Quantum energy of scalar vibrations on the pyrochlore lattice with two types of bond at T = 1/4

The infinite pyrochlore lattice has sites A, B, C and D in each cell (r₁,r₂,r₃). With a bare letter meaning cell 0, the bonds of type 1 are the translates of A–C, A–C(0,−1,0), A–D, A–D(0,0,−1), B–C, B–C(1,−1,0), B–D and B–D(1,0,−1); those of type 2 are the translates of A–B, A–B(−1,0,0), C–D and C–D(0,1,−1). Each site has one displacement u, with mass 4 on A and 1 on B, C, D and a pinning energy (1/2)u². Bonds have energy ½κ(u − u′)², with κ = 2 on type 1 and 1 on type 2. With ħ and Boltzmann's constant 1, bound W, the excess of the quantum over the classical mean energy per mode.

Bounds are rounded outwards (lower ones down, upper ones up), and the gaps between them come from the printed numbers. The factor by which the site weights grow is rounded up to a multiple of 1/2.

W is the mean of g = T(y coth y − 1), y = 2√x, over the eigenvalues x = ω² of D, the matrix of force constants with each row divided by the mass of its site. As a sum of 2Tx/(x + ν²) over Matsubara frequencies ν, g(x) has derivatives of alternating sign. The absolute entries of D map the site weights (1, 7, 6, 6) to (73/4, 127, 110, 110), at most 37/2 times as much, so x ≤ 37/2, and pinning gives x ≥ 1/4.

Site A has four springs of 2 to mass 1 and two springs of 1 to mass 1, so Dᵢᵢ = 11/4 and (D²)ᵢᵢ = (11/4)² + 4×1 + 2×1/4 = 193/16.
Site B has four springs of 2 to mass 1 and two springs of 1 to mass 4, so Dᵢᵢ = 11 and (D²)ᵢᵢ = 11² + 4×4 + 2×1/4 = 275/2.
Each of the two sites C and D has two springs of 2 to mass 4, two springs of 2 to mass 1 and two springs of 1 to mass 1, so Dᵢᵢ = 11 and (D²)ᵢᵢ = 11² + 2×1 + 2×4 + 2×1 = 133.

For k = 0, 1, …, the moments mₖ = ⟨xᵏ⟩ begin 1, 143/16, 6649/64, 339419/256, 18122641/1024, 994924883/4096. The means of (37/2 − x)xᵏ begin 153/16, 3933/64, 152607/256, 6994365/1024, 346150551/4096. Those of (x − 1/4)xᵏ begin 139/16, 3253/32, 166385/128, 8891611/512, 488401121/2048, and with both factors 945/16, 74337/128, 3420879/512, 169578093/2048.

A Gauss, Radau or Lobatto rule replaces the spectrum by a few weighted nodes with the same moments up to order K, fixing none, one or both ends of x's range as nodes. The others are the roots of a polynomial that is orthogonal under the weight which vanishes at those ends. The rule integrates a Hermite interpolant of g, whose remainder has one sign, so rules with a node at 1/4 give lower bounds and the others upper bounds.
K = 1: Lobatto gives (153/292) g(1/4) + (139/292) g(37/2) ≈ 0.0410 + 0.9047, so W ≥ 0.945.
   Gauss gives g(143/16), so W ≤ 1.245.
K = 2: Radau gives 0.2414 g(1/4) + 0.75864 g(3253/278) ≈ 0.0189 + 1.1079, so W ≥ 1.126.
   Radau gives 0.7920 g(437/68) + (683/3284) g(37/2) ≈ 0.8060 + 0.3953, so W ≤ 1.202.
K = 3: Lobatto gives 0.1863 g(1/4) + 0.7111 g(9.833) + 0.1026 g(37/2) ≈ 0.0146 + 0.9372 + 0.1950, so W ≥ 1.146.
   Gauss, from the roots of 8196x² − 135623x + 360643, gives 0.4329 g(3.329) + 0.5671 g(13.22) ≈ 0.2872 + 0.8892, so W ≤ 1.177.
K = 4: Radau, from the roots of x² − 19.536x + 78.969, gives 0.1114 g(1/4) + 0.4160 g(5.713) + 0.4726 g(13.82) ≈ 0.009 + 0.393 + 0.760, so W ≥ 1.162.
   Radau, from the roots of 1751196x² − 26107473x + 58610293, gives 0.3700 g(2.754) + 0.58878 g(12.155) + 0.04119 g(37/2) ≈ 0.2153 + 0.8792 + 0.0783, so W ≤ 1.173.

Gaps are relative to the last row's midpoint, W ≈ 1.17, and some odd K are skipped.
K | W ≥ | W ≤ | gap/W
5 | 1.1654 | 1.1702 | 0.41%
6 | 1.1683 | 1.1698 | 0.13%
7 | 1.16891 | 1.16952 | 0.052%
8 | 1.16933 | 1.16949 | 0.014%
10 | 1.169399 | 1.169431 | 0.0027%
12 | 1.1694134 | 1.1694190 | 0.00048%
14 | 1.16941653 | 1.16941737 | 7.2×10⁻⁵%
These rules and 16 exact moments took 0.2 s. The Wigner–Kirkwood series begins 143/48 − 6649/720 + 339419/7560 − 18122641/75600 ≈ −201.1, with growing terms. Over a range of T, K = 8 gives:
T | W ≥ | W ≤
1 | 0.633461 | 0.633462
1/2 | 0.946291 | 0.946294
1/4 | 1.16933 | 1.16949
1/8 | 1.29235 | 1.29296
1/16 | 1.35474 | 1.35545

Taking diagonal elements on A alone, with moments 1, 11/4, 193/16, 5315/64, 190057/256, 7782395/1024, …, bounds its kinetic energy per coordinate: 0.39776633 ≤ ⟨p²/2m⟩ ≤ 0.39776667, where classically it is 1/8.